A two-dimensional donor in a disc with a magnetic field: hypervirial bounds

In effective atomic units, H = ½(−i∇ + A)² − 1/r acts in the 2D continuum region r < 1.5, with ψ = 0 at r = 1.5. The vector potential A_φ = 2r describes a uniform field B = 4. States go as e^(imφ). Use moments of the density to locate E, the lowest level with m = −1, and its force on the wall at r = R = 1.5, meaning −∂E/∂R at fixed potential. Levels are counted within that sector.

Bounds, including intermediate ones, are rounded outwards (lower ones down, upper ones up), and the e at which the search starts is rounded down. Gaps come from the printed numbers.

Here ½(m/r + A_φ)² = 0.5/r² − 2 + 2r². With r = 1.5x and e = 4.5E, u = √r × (radial function) obeys −u″ + Qu = eu, where Q = (3/4)/x² − 3/x − 9 + (81/4)x². Let ∫u² dx = 1 and w = u′(1)². For g(0) = 0, the commutator with g∂ + ∂g gives ⟨Dg⟩ = g(1)w, where Dg = ½g‴ + 2(e − Q)g′ − Q′g. So
  g = x: w = 2e + 3⟨1/x⟩ + 18 − 81⟨x²⟩
  g = x²: w = 4e⟨x⟩ − (3/2)⟨1/x⟩ + 9 + 36⟨x⟩ − (243/2)⟨x³⟩
  g = x³: w = 6e⟨x²⟩ + 15⟨x⟩ + 54⟨x²⟩ − 162⟨x⁴⟩
  g = x⁴: w = 8e⟨x³⟩ + (15/2)⟨x⟩ + 21⟨x²⟩ + 72⟨x³⟩ − (405/2)⟨x⁵⟩
  g = x⁵: w = 10e⟨x⁴⟩ + 24⟨x²⟩ + 27⟨x³⟩ + 90⟨x⁴⟩ − 243⟨x⁶⟩
  g = x⁶: w = 12e⟨x⁵⟩ + (105/2)⟨x³⟩ + 33⟨x⁴⟩ + 108⟨x⁵⟩ − (567/2)⟨x⁷⟩
  g = x⁷: w = 14e⟨x⁶⟩ + 96⟨x⁴⟩ + 39⟨x⁵⟩ + 126⟨x⁶⟩ − 324⟨x⁸⟩
  g = x⁸: w = 16e⟨x⁷⟩ + (315/2)⟨x⁵⟩ + 45⟨x⁶⟩ + 144⟨x⁷⟩ − (729/2)⟨x⁹⟩
If Dg > 0 inside and g(1) ≤ 0, the two sides have opposite signs, so no level has that e. Dg is linear in e, so checking two energies excludes all between. The windows below are placed knowing the levels, from local-energy bounds.

The terms −2 + 2r² are at least −2. Removing the wall at r = 1.5 lowers every level, to the Coulomb level n = 1 + 1/2 = 3/2, so E ≥ −1²/(2·1.5²) − 2 ≥ −2.223. The search therefore starts at e = −11.

g = x − 2x² + x³ has g(1) = 0 and
  x·Dg = e(2x − 8x² + 6x³) + 6 − 57x² − 27x³ + 243x⁴ − 162x⁵.
At e = −11 that is 6 − 22x + 31x² − 93x³ + 243x⁴ − 162x⁵, which stays above 0.76 on 0 < x < 1, coming closest near x = 0.40.
At e = −7 that is 6 − 14x − x² − 69x³ + 243x⁴ − 162x⁵, which stays above 0.17 on 0 < x < 1, coming closest near x = 0.46.
This excludes −11 ≤ e ≤ −7.

g = 2x − 11x² + 13x³ − 5x⁴ has g(1) = −1 and
  x·Dg = e(4x − 44x² + 78x³ − 40x⁴) + 45/2 − 63x − (477/2)x² + 435x³ + (1953/2)x⁴ − 2106x⁵ + (2025/2)x⁶.
At e = −7 that is 45/2 − 91x + (139/2)x² − 111x³ + (2513/2)x⁴ − 2106x⁵ + (2025/2)x⁶, which stays above 4 on 0 < x < 1, coming closest near x = 0.34.
At e = −4 that is 45/2 − 79x − (125/2)x² + 123x³ + (2273/2)x⁴ − 2106x⁵ + (2025/2)x⁶, which stays above 0.23 on 0 < x < 1, coming closest near x = 0.37.
This excludes −7 ≤ e ≤ −4.

g = x + x² − 26x³ + 60x⁴ − 53x⁵ + 17x⁶ has g(1) = 0 and
  x·Dg = e(2x + 4x² − 156x³ + 480x⁴ − 530x⁵ + 204x⁶) + 3/2 + 27x + 96x² − 1497x³ + 3660x⁴ + 3x⁵ − 10314x⁶ + 12879x⁷ − (9639/2)x⁸.
At e = −4 that is 3/2 + 19x + 80x² − 873x³ + 1740x⁴ + 2123x⁵ − 11130x⁶ + 12879x⁷ − (9639/2)x⁸, which stays above 1.4 on 0 < x < 1, coming closest near x = 0.
At e = 1 that is 3/2 + 29x + 100x² − 1653x³ + 4140x⁴ − 527x⁵ − 10110x⁶ + 12879x⁷ − (9639/2)x⁸, which stays above 0.27 on 0 < x < 1, coming closest near x = 0.44.
This excludes −4 ≤ e ≤ 1.

g = −15x³ + 89x⁴ − 201x⁵ + 220x⁶ − 118x⁷ + 25x⁸ has g(1) = 0 and
  x·Dg = e(−90x³ + 712x⁴ − 2010x⁵ + 2640x⁶ − 1652x⁷ + 400x⁸) + (885/2)x² − 3765x³ + 12531x⁴ − 19728x⁵ + 5073x⁶ + 35100x⁷ − 58770x⁸ + 38232x⁹ − (18225/2)x¹⁰.
At e = 14 that is (885/2)x² − 5025x³ + 22499x⁴ − 47868x⁵ + 42033x⁶ + 11972x⁷ − 53170x⁸ + 38232x⁹ − (18225/2)x¹⁰, which stays above 1.6x² on 0 < x < 1, coming closest near x = 0.95.
At e = 20 that is (885/2)x² − 5565x³ + 26771x⁴ − 59928x⁵ + 57873x⁶ + 2060x⁷ − 50770x⁸ + 38232x⁹ − (18225/2)x¹⁰, which stays above 0.21x² on 0 < x < 1, coming closest near x = 0.91.
This excludes 14 ≤ e ≤ 20.

Local-energy bounds show that the lowest level is the only one between e = 1 and 14, with the next Δ ≈ 33.9 higher. For each degree of g, linear programs extend chains of excluded windows inwards from those two values until the steps become small, each aimed part of the way to the known level and checked exactly. On what is left, any g with g(1) = 1 puts w between the extremes of Dg.
degree | new windows | e ≥ | e ≤ | gap/Δ | w ≥ | w ≤ | seconds
4 | 0 | 1 | 14 | 0.38 | 0 | 29 | 0.06
6 | 1 | 2 | 14 | 0.35 | 8 | 28 | 0.09
8 | 11 | 4.73 | 5.52 | 0.023 | 13.0 | 14.2 | 0.3
10 | 8 | 5.07 | 5.20 | 0.0038 | 13.54 | 13.71 | 0.3
12 | 21 | 5.128 | 5.146 | 5.3e-4 | 13.617 | 13.641 | 0.7
14 | 9 | 5.132 | 5.144 | 3.5e-4 | 13.623 | 13.638 | 0.5
16 | 9 | 5.1379 | 5.1431 | 1.5e-4 | 13.6301 | 13.6368 | 0.7
The best of these give 1.1417 ≤ E ≤ 1.1430, and the force w/(2R³) = w/6.75 lies between 2.01927 and 2.02027.

The eigenfunction has e ≈ 5.14, ⟨1/x⟩ ≈ 2.391, ⟨x⟩ ≈ 0.4907 and ⟨x²⟩ ≈ 0.2694 (uncertified), so the first relation reads w ≈ 10.28 + 7.17 + 18.00 − 21.82 ≈ 13.6.